Sturmian bounds for Li₂H₆¹¹⁺ as a piece of the square lattice

Nuclei 1–8, of charges 3, 1, 1, 1, 1, 1, 1, 3, are fixed in the xy plane at (0,0), (1,0), (1,1), (2,1), (2,2), (3,0), (3,1) and (4,0), in units of 0.5. An electron in ℝ³, at distances r₁, …, r₈ from them, has H = −½Δ − 3/r₁ − 1/r₂ − … − 1/r₇ − 3/r₈ in atomic units. We enclose its ground energy E.

Bounds are rounded outwards (lower ones down, upper ones up), and the ratios Mv/v up for E's lower bound and down for its upper one. Gaps and percentages of −E come from the printed bounds.

The point group C₂v makes the sites within {1,8}, {2,6} and {3,7} equivalent. The table gives the distances Rᵢⱼ, the potential of the other charges Zⱼ, and ⟨H⟩ (rounded up) in each nucleus's own 1s orbital. Distances, overlaps and matrices are shown rounded, but used unrounded.
site | to 1 | to 2 | to 3 | to 4 | to 5 | to 6 | to 7 | to 8 | Σ Zⱼ/Rᵢⱼ | 1s energy
1 | 0 | 0.5 | 0.707 | 1.12 | 1.41 | 1.5 | 1.58 | 2 | 7.81 | −11.9
2 | 0.5 | 0 | 0.5 | 0.707 | 1.12 | 1 | 1.12 | 1.5 | 14.2 | −8.77
3 | 0.707 | 0.5 | 0 | 0.5 | 0.707 | 1.12 | 1 | 1.58 | 13.4 | −8.71
4 | 1.12 | 0.707 | 0.5 | 0 | 0.5 | 0.707 | 0.5 | 1.12 | 14.2 | −8.99
5 | 1.41 | 1.12 | 0.707 | 0.5 | 0 | 1.12 | 0.707 | 1.41 | 10.9 | −8.07
Site 1 gives E ≤ −11.9, and merging all 12 units of charge gives E ≥ −72.

In the inner product of −½Δ + k²/2, k/rᵢ = Σₙ Pᵢₙ/n, where Pᵢₙ projects on the n² Sturmians of shell n about site i (hydrogen orbitals, all with exponent k). So H ≥ −k²/2 exactly when K = Σ ZᵢPᵢₙ/n is at most k (Birman–Schwinger). Past shell N, replacing 1/n by 1/(N+1) raises K and gives a lower bound on E, while replacing it by 0 gives an upper bound. As Σₙ Pᵢₙ = 1, either leaves a finite matrix.

For N = 1, K ≤ 6 + ½Σ ZᵢPᵢ₁, and that sum's nonzero eigenvalues are those of Mᵢⱼ = S(Rᵢⱼ)Zⱼ, with the overlap S(R) = (1+kR)e^(−kR). For a positive v, the top one lies between the least and greatest (Mv)ᵢ/vᵢ (Collatz–Wielandt). At k = 7.6, S(0.5) = 0.107, S(0.707) = 0.030, S(1) = 0.0043, S(1.12) = 0.0019 and the rest are under 0.0005. Here are M, with its columns summed over equivalent sites, and a v:
M | 1,8 | 2,6 | 3,7 | 4 | 5 | v | Mv/v
1 | 3.000 | 0.108 | 0.030 | 0.002 | <0.001 | 1 | 3.140
2 | 0.323 | 1.004 | 0.109 | 0.030 | 0.002 | 1 | 1.468
3 | 0.089 | 0.109 | 1.004 | 0.107 | 0.030 | 1 | 1.340
4 | 0.012 | 0.059 | 0.215 | 1 | 0.107 | 1 | 1.393
5 | 0.002 | 0.004 | 0.059 | 0.107 | 1 | 1 | 1.172
So K ≤ 6 + 3.140/2 ≤ 7.6, and E ≥ −28.88.
For the upper bound, K ≥ Σ ZᵢPᵢ₁. At k = 3.6, S(0.5) = 0.463, S(0.707) = 0.278, S(1) = 0.126, S(1.12) = 0.090, S(1.41) = 0.037, S(1.5) = 0.029, S(1.58) = 0.023 and S(2) = 0.0061. Here are M, with its columns summed over equivalent sites, and a v:
M | 1,8 | 2,6 | 3,7 | 4 | 5 | v | Mv/v
1 | 3.018 | 0.492 | 0.301 | 0.090 | 0.037 | 5 | 3.653
2 | 1.475 | 1.126 | 0.553 | 0.278 | 0.090 | 4 | 3.615
3 | 0.902 | 0.553 | 1.126 | 0.463 | 0.278 | 3 | 3.921
4 | 0.539 | 0.556 | 0.926 | 1 | 0.463 | 3 | 3.719
5 | 0.225 | 0.180 | 0.556 | 0.463 | 1 | 1 | 5.899
So K reaches 3.615 ≥ 3.6, and E ≤ −6.48.

More shells, with k tuned, give these bounds in interval arithmetic. Only functions invariant under C₂v are needed, as the ground state is positive.
N | functions | tail 12/(N+1) | lower | upper | gap/(−E) | time
1 | 5 | 6 | −28.3 | −6.6 | 160% | 20 ms
2 | 18 | 4 | −18.7 | −9.1 | 71% | 10 ms
3 | 44 | 3 | −15.5 | −11.2 | 32% | 20 ms
4 | 86 | 12/5 | −14.4 | −12.4 | 15% | 30 ms
6 | 236 | 12/7 | −13.78 | −13.34 | 3.2% | 80 ms
8 | 500 | 4/3 | −13.69 | −13.52 | 1.2% | 0.2 s
12 | 1498 | 12/13 | −13.647 | −13.599 | 0.35% | 3.5 s
13 | 1869 | 6/7 | −13.643 | −13.605 | 0.28% | 4.4 s
From N = 8 to 13 the gap falls like N^−3.1. The upper bound passes site 1's −11.9 by N = 4. An uncertified Ritz calculation in 398 Gaussians gives −13.628.

A cut only misprices the weight beyond it. Here, uncertified, are the N = 13 trial state's weights ⟨Pᵢₙ⟩ in percent, the Gaussians' ⟨1/rᵢ⟩ = −∂E/∂Zᵢ, and the same derivative of the N = 2 lower bound.
site | n=1 | 2 | 3 | 4 | 5 | n>5 | ⟨1/rᵢ⟩ | at N=2
1 | 17.9 | 15.8 | 16.6 | 15.6 | 13.3 | 20.8 | 1.36 | 3.73
2 | 22.2 | 28.1 | 21.0 | 13.3 | 8.4 | 7.0 | 1.61 | 2.23
3 | 18.3 | 30.6 | 21.6 | 12.6 | 8.0 | 8.9 | 1.53 | 2.01
4 | 23.4 | 31.8 | 22.9 | 12.7 | 3.9 | 5.3 | 1.68 | 1.92
5 | 4.9 | 19.3 | 30.9 | 22.2 | 10.7 | 12.0 | 1.12 | 1.89
So ⟨−½Δ⟩ ≈ −13.63 + 6×1.36 + 2×1.61 + 2×1.53 + 1.68 + 1.12 ≈ 3.6. Cutting only some sites from 8 shells to 2 drops the lower bound from −13.69 to −15.45 for {1,8} (13% of −E), −14.05 for {3,7} (2.6%), −14.01 for {2,6} (2.4%), −13.94 for {5} (1.8%) and −13.82 for {4} (0.96%).

Taking one nucleus away, with the others fixed, releases its repulsion less the rise in E:
removed | N | new E | repulsion lost | net energy released
1 | 8 | [−11.47, −11.35] | [23.444, 23.445] | [21.15, 21.31]
2 | 8 | [−12.50, −12.29] | [14.203, 14.204] | [12.85, 13.10]
3 | 8 | [−12.51, −12.29] | [13.448, 13.449] | [12.09, 12.36]
4 | 11 | [−12.181, −12.089] | [14.194, 14.195] | [12.64, 12.78]
5 | 11 | [−12.616, −12.541] | [10.859, 10.860] | [9.75, 9.88]
Losing nucleus 1 provably releases most among these.